Critical couplings of the well e^(−r²) + 4e^(−4r²) in four dimensions, from Birman–Schwinger traces

In the continuum in four dimensions, H = −∇² − g v(r) (ħ = 1, mass ½), with v(r) = e^(−r²) + 4e^(−4r²). Bound states with ℓ = 0 appear at couplings g₁ < g₂ < …. Bound the first two from the sums Tₙ = Σⱼ gⱼ⁻ⁿ, then repeat for ℓ = 1 and for ℓ = 2.

Bounds are rounded outwards (lower ones down, upper ones up). Percentages come from the printed numbers.

At zero energy the radial function is f, with f″ + 3f′/r = −g v f and f(0) = 1. It decays when the Jost function D(g) = f(∞) vanishes. Expanding f = Σ(−g)ⁿfₙ gives f₀ = 1 and fₙ₊₁(r) = ∫₀^r s v(s) [1 − (s/r)²] fₙ(s) ds/2, and these nested integrals were enclosed with piecewise Taylor polynomials in 0.4 s. With D = Σ(−g)ⁿdₙ:

d₁ = ∫ r v dr/2 = 1/2 = 0.5
d₂ ≈ 0.08242325, d₃ ≈ 0.006715915, d₄ ≈ 0.0003250999, d₅ ≈ 0.00001040675, d₆ ≈ 2.363825×10⁻⁷

Decimals are shown rounded, and later steps use unrounded values. D is the determinant Π(1 − g/gⱼ) of a positive kernel, so T₁ = d₁, T₂ = d₁T₁ − 2d₂, and so on by Newton's identities:

T₂ ≈ 0.25000000 − 0.16484649 ≈ 0.08515351
T₃ ≈ 0.04257675 − 0.04121162 + 0.02014774 ≈ 0.02151287
T₄ ≈ 0.010756436 − 0.007018628 + 0.003357957 − 0.001300399 ≈ 0.005795366
T₅ ≈ 0.001585890, T₆ ≈ 0.0004358522

Positivity means Tₙ^(−1/n) < g₁ < Tₙ₋₁/Tₙ. By Bonferroni's inequalities, the first zero of D cut off at order n is a lower bound for odd n and an upper one for even n. A validated node count gives 3.632154 < g₁ < 3.632155, and brackets give each printed bound's relative error, from the middle of that interval.

n | Tₙ^(−1/n) | Tₙ₋₁/Tₙ | zero at order n
1 | 2.00 (45%) | none | 2.00 (45%)
2 | 3.42 (5.8%) | 5.88 (62%) | none
3 | 3.595 (1.0%) | 3.96 (9.0%) | 3.33 (8.3%)
4 | 3.6243 (0.22%) | 3.713 (2.2%) | 3.692 (1.6%)
5 | 3.6303 (0.051%) | 3.655 (0.63%) | 3.6276 (0.13%)
6 | 3.63170 (0.013%) | 3.6386 (0.18%) | 3.63244 (0.0079%)

Four traces also define a 2×2 Ritz problem, (T₁ − gT₂)(T₃ − gT₄) = (T₂ − gT₃)², or g² − 34.72520g + 114.2094 = 0. Its roots G₁ ≈ 3.67865 and G₂ ≈ 31.047 give g₁ ≤ 3.679, 1.7 times closer than T₃/T₄, and g₂ ≤ 31.1. Taking G₂⁻⁴ ≈ 1.08×10⁻⁶ out of T₄ raises that trace's bound from 3.62434 to g₁ ≥ 3.62451, which removes 2.2% of its error. Taking G₁⁻² ≈ 0.073896 out of T₂ gives g₂ ≥ 9.4, which is 22% below the node count's g₂ ≈ 12.076.

For ℓ = 1, the kernel is [1 − (s/r)⁴]/4:
d₁ = ∫ r v dr/4 = 1/4 = 0.25
d₂ ≈ 0.02522441, d₃ ≈ 0.001413796, d₄ ≈ 0.00005074937
T₂ ≈ 0.06250000 − 0.05044882 ≈ 0.01205118
T₃ ≈ 0.0030127961 − 0.0063061020 + 0.0042413888 ≈ 0.0009480829
T₄ ≈ 0.000237020727 − 0.000303983987 + 0.000353449067 − 0.000202997495 ≈ 0.00008348831
Then g² − 88.06185g + 855.6737 = 0, so 10.46 ≤ g₁ ≤ 11.13 and, from T₃, 16.5 ≤ g₂ ≤ 77.0.

For ℓ = 2, the kernel is [1 − (s/r)⁶]/6:
d₁ = ∫ r v dr/6 = 1/6 ≈ 0.1666667
d₂ ≈ 0.01204592, d₃ ≈ 0.0005102364, d₄ ≈ 0.00001441776
T₂ ≈ 0.027777778 − 0.024091843 ≈ 0.003685935
T₃ ≈ 0.0006143225 − 0.0020076535 + 0.0015307091 ≈ 0.0001373781
T₄ ≈ 0.0000228963480 − 0.0000444004858 + 0.0000850393940 − 0.0000576710306 ≈ 5.864226×10⁻⁶
Then g² − 171.7479g + 3394.900 = 0, so 20.32 ≤ g₁ ≤ 22.8 and, from T₃, 26.6 ≤ g₂ ≤ 149.

In these two cases node counts give g₁ ≈ 10.600 and 20.953, and g₂ ≈ 22.682 and 36.708, so g₂/g₁ goes from 3.32 to 2.14 and 1.75. Bargmann's 1/T₁ now falls short of g₁ by 62% and 71%, and T₂^(−1/2) by 14% and 21%. These intervals don't order the second ℓ = 0 level and the first ℓ = 2 level, which the node count puts at g ≈ 12.076 and 20.953.